An SU(N) antiferromagnet on a graph of seven sites and twelve bonds

Each site has one of N colours A, B, …, and Pᵢⱼ swaps two sites. Enclose the lowest eigenvalue E₀ of
  (a) H = 4P₁₂ + P₁₃ + 4P₁₄ + 3P₂₄ + 4P₂₅ + P₃₅ + 4P₃₆ + 4P₃₇ + 4P₄₅ + 3P₄₆ + 3P₄₇ + 3P₆₇, with N = 3
  (b) H = 4P₁₂ + 2P₁₃ + 2P₁₄ + 4P₂₄ + 4P₂₅ + 2P₃₅ + 4P₃₆ + 4P₃₇ + 2P₄₅ + P₄₆ + P₄₇ + 4P₆₇, with N = 4
  (c) H = 4P₁₂ + 4P₁₃ + P₁₄ + P₂₄ + 4P₂₅ + 4P₃₅ + 4P₃₆ + 4P₃₇ + P₄₅ + 4P₄₆ + 4P₄₇ + 2P₆₇, with N = 3

Bounds are rounded outwards (lower ones down, upper ones up). Percentages come from the rounded numbers as printed.

(a) Each swap is ±1, so E₀ ≥ −38. A group of sites is classified by Young diagrams of at most N rows, written by their row lengths. The sum of the swaps of a new site with the group equals the content of the new box, its column minus its row (Jucys and Murphy). Too few colours forbid the lowest contents. The swaps of two new sites with a group add up to their two contents minus their own swap, which must be 1 if their boxes share a row and −1 if they share a column. Split H into the left sides of
  (5/2)(P₁₂ + P₁₄ + P₂₅ + P₄₅) ≥ −5: adding 1 and 5 to {2, 4} gives at least 1 − 2 − 1 from (1, 1), −1 + 0 − 1 from (2)
  (3/2)(P₁₂ + P₂₄ + P₂₅) ≥ −3: site 2's box has content at least 1 − N = −2
  (1/2)(P₃₆ + P₃₇ + P₄₆ + P₄₇) ≥ −1: adding 3 and 4 to {6, 7} gives at least 1 − 2 − 1 from (1, 1), −1 + 0 − 1 from (2)
  P₁₃ + P₃₆ + P₃₇ ≥ −2: site 3's box has content at least −2
  P₃₅ + P₃₆ + P₃₇ ≥ −2: site 3's box has content at least −2
  (1/2)(P₁₄ + P₂₄ + P₄₅) ≥ −1: site 4's box has content at least −2
  P₁₄ + P₂₄ + P₄₅ + P₄₆ + P₄₇ ≥ −2: site 4's box has content at least −2
  (3/2)(P₃₆ + P₄₆ + P₆₇) ≥ −3: site 6's box has content at least −2
  (3/2)(P₃₇ + P₄₇ + P₆₇) ≥ −3: site 7's box has content at least −2
The shared terms add up: 5/2 + 3/2 = 4 for P₁₂, P₂₅; 5/2 + 1/2 + 1 = 4 for P₁₄, P₄₅; 3/2 + 1/2 + 1 = 3 for P₂₄; 1/2 + 1 + 1 + 3/2 = 4 for P₃₆, P₃₇; 1/2 + 1 + 3/2 = 3 for P₄₆, P₄₇; 3/2 + 3/2 = 3 for P₆₇. So E₀ ≥ −22.

For an upper bound, take the antisymmetric states of colours A on site 1; ABC on sites 2, 4 and 5; ABC on sites 3, 6 and 7. A swap is −1 within a group, and between groups its mean is the chance that the two colours agree. So ⟨H⟩ = 4·(1/3) + 1/3 + 4·(1/3) + 3·(−1) + 4·(−1) + 1/3 + 4·(−1) + 4·(−1) + 4·(−1) + 3·(1/3) + 3·(1/3) + 3·(−1) = −50/3 ≤ −16.6666.

Hence −22 ≤ E₀ ≤ −16.6666, a gap of 18% of the trial energy's depth below the spectrum's mean (at 38/3). Numerically (uncertified) E₀ ≈ −20.2072, so the upper bound has 66% of the slack.

(b) Each swap is ±1, so E₀ ≥ −34. Split H into the left sides of
  P₁₂ + P₁₃ + P₁₄ + P₂₅ + P₃₅ + P₄₅ ≥ −4: adding 1 and 5 to {2, 3, 4} gives at least 1 − 3 − 1 from (1, 1, 1), −2 − 3 + 1 from (2, 1), −1 + 0 − 1 from (3)
  P₁₃ + P₃₅ + P₃₆ + P₃₇ + P₁₄ + P₄₅ + P₄₆ + P₄₇ ≥ −4: adding 3 and 4 to {1, 5, 6, 7} gives at least 1 + 2 − 1 from (1, 1, 1, 1), 0 − 3 − 1 from (2, 1, 1), −2 − 1 − 1 from (2, 2), −2 − 3 + 1 from (3, 1), −1 + 0 − 1 from (4)
  3P₁₂ + 4P₂₄ + 3P₂₅ + 3P₃₆ + 3P₃₇ + 4P₆₇ ≥ −20
Here 3 + 1 = 4 for P₁₂, P₂₅, P₃₆, P₃₇; 1 + 1 = 2 for P₁₃, P₁₄, P₃₅, P₄₅. So E₀ ≥ −28.

For an upper bound, take the antisymmetric states of colours ABCD on sites 1, 2, 4 and 5; ABD on sites 3, 6 and 7. So ⟨H⟩ = 4·(−1) + 2·(1/4) + 2·(−1) + 4·(−1) + 4·(−1) + 2·(1/4) + 4·(−1) + 4·(−1) + 2·(−1) + 1/4 + 1/4 + 4·(−1) = −53/2 = −26.5.

Hence −28 ≤ E₀ ≤ −26.5, a gap of 4.3% of the trial energy's depth below the spectrum's mean (at 17/2).

(c) Each swap is ±1, so E₀ ≥ −37. Split H into the left sides of
  (10/3)(P₁₂ + P₁₃ + P₂₅ + P₃₅) ≥ −20/3: adding 1 and 5 to {2, 3} gives at least 1 − 2 − 1 from (1, 1), −1 + 0 − 1 from (2)
  (1/3)(P₁₂ + P₁₄ + P₂₅ + P₄₅) ≥ −2/3: adding 1 and 5 to {2, 4} gives at least 1 − 2 − 1 from (1, 1), −1 + 0 − 1 from (2)
  (1/3)(P₁₂ + P₂₄ + P₂₅) ≥ −2/3: site 2's box has content at least −2
  (7/3)(P₃₆ + P₃₇ + P₄₆ + P₄₇) ≥ −14/3: adding 3 and 4 to {6, 7} gives at least 1 − 2 − 1 from (1, 1), −1 + 0 − 1 from (2)
  (2/3)(P₁₃ + P₃₅ + P₃₆ + P₃₇) ≥ −4/3: site 3's box has content at least −2
  (2/3)(P₁₄ + P₂₄ + P₄₅ + P₄₆ + P₄₇) ≥ −4/3: site 4's box has content at least −2
  P₃₆ + P₄₆ + P₆₇ ≥ −2: site 6's box has content at least −2
  P₃₇ + P₄₇ + P₆₇ ≥ −2: site 7's box has content at least −2
Here 10/3 + 1/3 + 1/3 = 4 for P₁₂, P₂₅; 10/3 + 2/3 = 4 for P₁₃, P₃₅; 1/3 + 2/3 = 1 for P₁₄, P₄₅, P₂₄; 7/3 + 2/3 + 1 = 4 for P₃₆, P₃₇, P₄₆, P₄₇; 1 + 1 = 2 for P₆₇. So E₀ ≥ −58/3 ≥ −19.3334.

For an upper bound, take the antisymmetric states of colours AB on sites 1 and 2; BC on sites 3 and 5; ABC on sites 4, 6 and 7. So ⟨H⟩ = 4·(−1) + 4·(1/4) + 1/3 + 1/3 + 4·(1/4) + 4·(−1) + 4·(1/3) + 4·(1/3) + 1/3 + 4·(−1) + 4·(−1) + 2·(−1) = −37/3 ≤ −12.3333.

Hence −19.3334 ≤ E₀ ≤ −12.3333, a gap of 28% of the trial energy's depth below the spectrum's mean (at 37/3). Numerically E₀ ≈ −17.1239, so the upper bound has 68% of the slack.